Building a superpotential for a Gaussian shell, one function at a time

In the continuum in three dimensions, H = −∇² + V(r) (ħ = 1, mass ½), with V(r) = −10e^(−(r − 5)²). Bound the lowest level E with ℓ = 3 and with ℓ = 6 by factorizing H. Errors are relative to the binding energy.

Bounds are rounded outwards (lower ones down, upper ones up). Errors come from the printed numbers, unless stated otherwise.

For ℓ = 3 and any φ(r), let A = d/dr − 4/r + φ. On reduced radial functions H = A†A + L, where L = V + φ′ + 8φ/r − φ², so E ≥ inf L (Barta), as A†A ≥ 0. If the solution of Au = 0 has a finite norm and energy, it gives the upper bound ⟨L⟩. Maximizing inf L is a convex problem. Of 27 candidate terms, each step adds the one that does best and can be rounded and proved in interval arithmetic, with near ties going to the shorter formula. A few of the others, picked by rank, are compared with it, using unrounded and uncertified optima. The tables give each step's bounds, L at a few radii, and the time to round and prove the lower bound. Errors are measured from the middle of the node count's interval.

1. Alone, r/(400 + r²) leaves an error of 37%. Using r e^(−0.0025r²) instead would make it about the same, and using r/√(400 + r²) instead would make it about the same. With φ = 74r/(400 + r²), L = −10e^(−(r − 5)²) + 666/(400 + r²) − 5624r²/(400 + r²)² ≥ −9.22, tightest at r ≈ 5.0. Here u = r⁴ (400 + r²)⁻³⁷.
2. Adding r/(4 + r²) removes 8.8% of the error. That gain would be 105% as large with r e^(−0.04r²) (a longer formula, which leaves nearly the same error), under 1% with 1/√r and under 1% with a constant. With φ = 137r/(400 + r²) − 5r/(4 + r²), L = −45/(4 + r²) − 10e^(−(r − 5)²) + 1233/(400 + r²) − 15r²/(4 + r²)² + 1370r²/((4 + r²)(400 + r²)) − 19043r²/(400 + r²)² ≥ −9, tightest at r ≈ 5.0 and 23. Here u = r⁴ (4 + r²)^(5/2) (400 + r²)^(−137/2).
3. Adding 1/(20 + r) removes 17% of the error. That gain would be 92% as large with e^(−0.05r), 5.2% with a constant and under 1% with 1/r. The term r/(400 + r²) drops out. With φ = −44r/(4 + r²) + 210/(20 + r), L = 1680/(r(20 + r)) − 396/(4 + r²) − 10e^(−(r − 5)²) − 44310/(20 + r)² + 18480r/((20 + r)(4 + r²)) − 1848r²/(4 + r²)² ≥ −8.61, tightest at r ≈ 1.8 and 5.0.

A validated node count gives −6.725 < E < −6.724.
step | lower | error | upper | error | L(4) | L(4.6) | L(5) | L(5.5) | L(6) | time
1 | −9.22 | 37% | −4.20 | 38% | −2.60 | −7.61 | −9.21 | −7.16 | −3.22 | 20 ms
2 | −9 | 34% | −5.17 | 23% | −2.69 | −7.42 | −8.95 | −6.92 | −3.09 | 40 ms
3 | −8.61 | 28% | −5.93 | 12% | −2.83 | −7.06 | −8.60 | −6.79 | −3.32 | 50 ms

Refitting without one term multiplies the final unrounded error by 1.4 (r/(4 + r²)) and 1.5 (1/(20 + r)). At step 3 the dual optimum (uncertified), the lowest-energy distribution that these terms can't rule out, puts probabilities 0.031, 0.955 and 0.014 at r ≈ 1.84, 5.04 and 17.9. Its ⟨r⟩ ≈ 5.12 and ⟨V⟩ ≈ −9.53 compare with the true 5.02 and −8.43.

For ℓ = 6, L = V + φ′ + 14φ/r − φ².

1. Alone, r/(400 + r²) leaves an error of 42%. Using r e^(−0.0025r²) instead would make it about the same, and using r e^(−0.05r) instead would make it about the same. With φ = 122r/(400 + r²), L = −10e^(−(r − 5)²) + 1830/(400 + r²) − 15128r²/(400 + r²)² ≥ −7.81, tightest at r ≈ 5.0. Here u = r⁷ (400 + r²)⁻⁶¹.

A validated node count gives −5.513 < E < −5.512.
step | lower | error | upper | error | L(4) | L(4.6) | L(5.1) | L(5.5) | L(6) | time
1 | −7.81 | 42% | −3.80 | 31% | −0.68 | −5.98 | −7.77 | −6.01 | −2.35 | 20 ms

These factorizations alone put the excitation energy below 4.9.